Weighted clusters for a compass-type model on the Shastry–Sutherland lattice, K = (1, 1, 1)

Spins 1/2 with Pauli matrices σ = (X, Y, Z) sit on the infinite Shastry–Sutherland lattice (a square lattice with orthogonal diagonal dimers, equivalent to the tiling 3².4.3.4). Its 2D cell has four sites (A1 to A4), and A2(−1,0) is A2 shifted by (−1,0) cells. Each cell's ten bonds form three symmetry classes:
class 1, K₁ = 1: x-bonds A1–A2, A1–A2(−1,0); z-bonds A3–A4, A3–A4(−1,0) (making chains)
class 2, K₂ = 1: y-bonds A1–A3, A1–A3(0,1), A2–A4, A2–A4(0,1) (making chains)
class 3, K₃ = 1: y-bonds A1–A4(−1,1), A2–A3 (making dimers)
H = Σ K σᵞᵢσᵞⱼ counts each bond once. Here γ is the bond's own axis. Bound the ground-state energy per site, e.

Bounds are rounded outwards (lower ones down, upper ones up). Unless stated otherwise, gaps and percentages come from the printed numbers.

Let k₁, k₂, k₃ be the means of ⟨σᵞσᵞ⟩ over each class. Then e = k₁ + k₂ + 0.5 k₃. A symmetry that permutes the bonds' axes permutes X, Y and Z with them, by a rotation that includes time reversal if the permutation is odd. A site's half of its bonds splits by axis into anticommuting sums, with norms (1, 1.5) at A1. Their squares add, so e ≥ −√(1² + 1.5²) ≥ −1.8028.

Any state bounds e from above. These repeat a unit along the given cell vectors, perhaps with commuting or disjoint gates on top, so that interval arithmetic can evaluate them on the infinite lattice.
optimized unit | repeated by | e ≤
four unentangled spins | (1,0) (0,1) | −1.5 + 10⁻⁶
four spins with 10 commuting gates exp(−iθSᶻSᶻ), one a bond, in local axes | (1,0) (0,1) | −1.5821
one 16-site cluster | (2,0) (0,2) | −1.5637
one 16-site cluster joined by three 4-site gates | (2,0) (0,2) | −1.5844

For Anderson's cluster bound, spread one cell's total couplings, 4 for k₁, 4 for k₂ and 2 for k₃, over the matching terms in a cluster, to make an operator W. Averaged over its symmetry copies, ⟨W⟩ = 4e in the ground state, so e ≥ λ/4 for its lowest eigenvalue λ. The weights can be tuned, and other terms added with weights that cancel over equivalent places, since neither changes that average. These are five of 46 clusters tried with tuned weights, each the best trade-off of bound and simplicity in its size range, except III, picked as a weaker contrast:
I, A1 with three of its five neighbours and one further site: A1, A4(−1,1), A3(0,1), A2, A4(0,1)
II, a triangle with four of its eight neighbours: A1, A2, A3, A4, A2(−1,0), A4(−1,0), A4(−1,1)
III, a square with four of its eight neighbours: A1, A2, A4(0,1), A3(0,1), A1(1,0), A4(−1,1), A3, A2(0,1)
IV, A1 with its five neighbours and three further sites: A1, A4(−1,1), A2(−1,0), A3(0,1), A2, A3, A4(0,1), A4(−1,0), A4
V, A1 with its five neighbours and five further sites: A1, A4(−1,1), A2(−1,0), A3(0,1), A2, A3, A4(0,1), A4(−1,0), A4, A2(0,1), A1(1,0)

The table has certified lower bounds on e, with the number of free weights in brackets. The gap is from a row's best bound to the best trial state's energy, relative to that energy's magnitude, 1.5844.
cluster | sites | bonds by class | equal weights | tuned weights | added pair terms | added four-site terms | gap | seconds
I | 5 | 3+2+1 | −1.6645 | −1.6583 (3) | −1.6405 (12) | −1.6405 (20) | 3.5% | 0.1
II | 7 | 4+4+2 | −1.6629 | −1.6254 (7) | −1.6155 (31) | not run | 2.0% | 0.7
III | 8 | 4+4+4 | −1.6926 | −1.6374 (3) | −1.6233 (16) | not run | 2.5% | 0.3
IV | 9 | 6+6+2 | −1.6465 | −1.6096 (11) | −1.6033 (70) | not run | 1.2% | 25
V | 11 | 7+7+4 | −1.6388 | −1.5978 (15)* | −1.5908 (112) | not run | 0.40% | 51
A * marks a search that stopped early. On V, tuned weights close 75% of the gap from −1.6388 and added pair terms 13%. The 7 sites of II beat the 8 of III by 0.0078.

Number the sites of V from 1 to 11. Each row's terms share its weight evenly.
for | terms | equal weight | mean in a ground state of that W | tuned weight
k₁ | 1–3 | 4/7 | −0.246 | 0.697
k₁ | 1–5 | 4/7 | −0.224 | 1.057
k₁ | 2–4 | 4/7 | −0.289 | 0.473
k₁ | 4–7 | 4/7 | −0.226 | 0.407
k₁ | 5–11 | 4/7 | −0.303 | 0.39
k₁ | 6–8 | 4/7 | −0.393 | 0.48
k₁ | 6–9 | 4/7 | −0.406 | 0.496
k₂ | 1–4 | 4/7 | −0.887 | 1.71
k₂ | 1–6 | 4/7 | −0.818 | 1.509
k₂ | 2–3 | 4/7 | −0.930 | 0.029
k₂ | 3–8 | 4/7 | −0.888 | 0.194
k₂ | 5–7 | 4/7 | −0.904 | 0.661
k₂ | 5–9 | 4/7 | −0.857 | 0.366
k₂ | 7–10 | 4/7 | −0.973 | −0.469
k₃ | 1–2 | 0.5 | −0.908 | 0.407
k₃ | 4–10 | 0.5 | −0.929 | 0.496
k₃ | 5–6 | 0.5 | −0.809 | 1.088
k₃ | 7–11 | 0.5 | −0.926 | 0.009
Equal weights let k₁ be −0.406 on 6–9 but −0.224 on the equivalent 1–5. Tuning gives these two terms the weights 0.50 and 1.1, and both means become −0.225 in a mixture of the tuned W's lowest states. With these rounded weights, interval Cholesky factorization proves W ≥ −6.3912, so e ≥ −1.5978.

That optimum still tells apart operators that the lattice makes equivalent. Added terms equalize the sets (a) and (b) in turn, each the best of up to four tried, using seven of the 97 further free weights.
set | added terms | mean just before its turn | weight
(a) | Y₁Y₁₁ | 0.901 | −0.46
(a) | Y₂Y₇ | 0.943 | 0.33
(a) | Y₃Y₅ | 0.901 | −0.24
(a) | Y₈Y₉ | 0.942 | 0.37
(b) | Y₂Y₅ | −0.907 | 0.37
(b) | Y₂Y₁₀ | −0.946 | −0.38
(b) | Y₄Y₁₁ | −0.915 | −0.1
(b) | Y₅Y₈ | −0.894 | 0.31
(b) | Y₆Y₁₁ | −0.916 | −0.2
The 18 earlier weights are now 0.71, 1.23, 0.36, 0.39, 0.54, 0.39, 0.38, 1.5, 1.41, −0.04, 0.1, 0.8, 0.42, −0.19, 0.51, 0.61, 1.01, −0.13. With this rounding, W ≥ −6.3727, so e ≥ −1.5932, a gain of 0.0046. With unrounded weights, the two steps bring 63% and 37% of the gain. The table's −1.5908 comes from a separate certificate, with all 112 free weights tuned to seven decimals.

The best lower bound is the table's entry for V with added pair terms, whose certificate isn't printed. So −1.5908 ≤ e ≤ −1.5844, which is 0.0844 to 0.0908 below the unentangled state's −1.5. Diagonalizing 16 sites with periods (2,0) (0,2) gives an uncertified −1.5894.
uncertified mean | optimum of cluster V | best trial state | difference × coefficient in e
k₁ | −0.2023 | −0.1714 | 0.0309
k₂ | −0.9256 | −0.9420 | −0.0164
k₃ | −0.9255 | −0.9421 | −0.0083
The last column adds up to 0.0062, which differs from cluster V's gap of 0.0064 owing to rounding.

Retuning cluster V, without added terms, at other values of K₃ gives these bounds, beside its uncertified means:
K₃ | e ≥ | k₁ | k₂ | k₃
0.25 | −1.2813 | −0.44 | −0.75 | −0.68
0.5 | −1.3776 | −0.32 | −0.85 | −0.83
0.75 | −1.4852 | −0.26 | −0.89 | −0.89
1.25 | −1.7134 | −0.20 | −0.93 | −0.93
1.5 | −1.8308 | −0.18 | −0.94 | −0.94
2 | −2.0692 | −0.15 | −0.96 | −0.96
Used as a trial state at another K₃, the original ground state has energy e + (0.5 k₃)(K₃ − 1), which can't be below that row's bound. Since e ≤ −1.5844, K₃ = 2 gives k₃ ≥ (−2.0692 + 1.5844)/0.5 ≥ −0.970 and K₃ = 0.5 gives k₃ ≤ (−1.3776 + 1.5844)/(−0.25) ≤ −0.827.